The Neumann gap of a polyomino of 19 squares

A B · C · ·
· D E F G ·
H I J K · ·
L M N O P Q
R · S · · ·

With ∂ψ/∂n = 0 on the boundary of these 19 unit squares, the continuum −∇² has λ₁ = 0. Bound λ₂. Does the Payne–Weinberger bound for convex regions survive?

Bounds are rounded outwards (lower ones down, upper ones up). Widths come from the printed bounds.

Let m be the mean of ψ on a square. Over adjacent pairs, Σ(m − m′)² ≤ ∫|∇ψ|², and the variance within the squares is at most ∫|∇ψ|²/π². Adding the variances between and within them gives 1/λ₂ ≤ 1/a + 1/π², where a is the gap of the squares' graph Laplacian.

Dropping DI, FK, LM, MN and NO leaves a tree. Join every pair of squares by its path. By Cauchy–Schwarz, 19/a is at most the largest total length of the paths through one link.

link | smaller side | sizes | each side's summed distances to it | total length
EJ | ABCDEFG | 7, 12 | 11, 25 | 7×12 + 12×11 + 7×25 = 391
IJ | HILMR | 5, 14 | 7, 31 | 5×14 + 14×7 + 5×31 = 323
JK | KOPQ | 4, 15 | 6, 33 | 4×15 + 15×6 + 4×33 = 282
KO | OPQ | 3, 16 | 3, 48 | 3×16 + 16×3 + 3×48 = 240
HI | HLR | 3, 16 | 3, 46 | 3×16 + 16×3 + 3×46 = 234
DE | ABD | 3, 16 | 3, 42 | 3×16 + 16×3 + 3×42 = 222
EF | CFG | 3, 16 | 2, 43 | 3×16 + 16×2 + 3×43 = 209
OP | PQ | 2, 17 | 1, 64 | 2×17 + 17×1 + 2×64 = 179
HL | LR | 2, 17 | 1, 62 | 2×17 + 17×1 + 2×62 = 175
BD | AB | 2, 17 | 1, 58 | 2×17 + 17×1 + 2×58 = 167
JN | NS | 2, 17 | 1, 40 | 2×17 + 17×1 + 2×40 = 131
PQ | Q | 1, 18 | 0, 81 | 18 + 81 = 99
LR | R | 1, 18 | 0, 79 | 18 + 79 = 97
AB | A | 1, 18 | 0, 75 | 18 + 75 = 93
CF | C | 1, 18 | 0, 60 | 18 + 60 = 78
FG | G | 1, 18 | 0, 60 | 18 + 60 = 78
NS | S | 1, 18 | 0, 57 | 18 + 57 = 75
IM | M | 1, 18 | 0, 51 | 18 + 51 = 69

So a ≥ 19/391 and λ₂ ≥ 0.0483. The full Laplacian has the diagonal (1, 2, 1, 3, 3, 4, 1, 2, 4, 4, 3, 3, 3, 4, 3, 2, 1, 1, 1). With 0.221 taken off it, the pivots are 0.779, 0.495, 0.779, 0.760, 1.46, 1.81, 0.227, 1.78, −0.813, 13.8, 3.22, 2.19, 2.18, 3.40, 2.21, 1.33, 0.025, 0.118, 0.077. Only I's is negative, so a > 0.221 and λ₂ ≥ 0.216. From above, try a bilinear ψ with these corner values:

−11 −10  −9   1   1   ·   ·
−11  −9  −6   0   1   2   ·
 −6  −5  −3   1   2   2   ·
 −6  −5  −2   3   9  18  21
 −7  −6   0   4  11  18  21
 −7  −7   3   2   ·   ·   ·

Summed from A to S, ∫|∇ψ|² = (16 + 52 + 4 + 112 + 178 + 12 + 4 + 6 + 40 + 136 + 220 + 12 + 132 + 136 + 268 + 394 + 54 + 4 + 40)/6 = 910/3, ∫ψ² = (3790 + 2626 + 22 + 1246 + 232 + 42 + 112 + 1092 + 526 + 70 + 610 + 1302 + 444 + 124 + 1774 + 7252 + 13716 + 1642 + 196)/36 = 18409/18 and ∫ψ = −1. Without its mean, ψ gives λ₂ ≤ 0.297. On triangles of diameter h, Crouzeix–Raviart elements with Liu's correction, and conforming linear ones, give these lower and upper bounds:

h | edges | lower | upper | width/upper | time
1 | 129 | 0.241 | 0.296 | 19% | 10 ms
1/2 | 486 | 0.255 | 0.278 | 8.3% | 20 ms
1/4 | 1884 | 0.2619 | 0.2703 | 3.1% | 30 ms
1/8 | 7416 | 0.2643 | 0.2677 | 1.3% | 0.2 s (also bounding λ₃ to λ₆)

The farthest corners are 6 apart across and 4 in height. For a convex region, Payne and Weinberger would give λ₂ ≥ π²/52 ≥ 0.189. Here it happens to hold, since λ₂ ≥ 0.2643.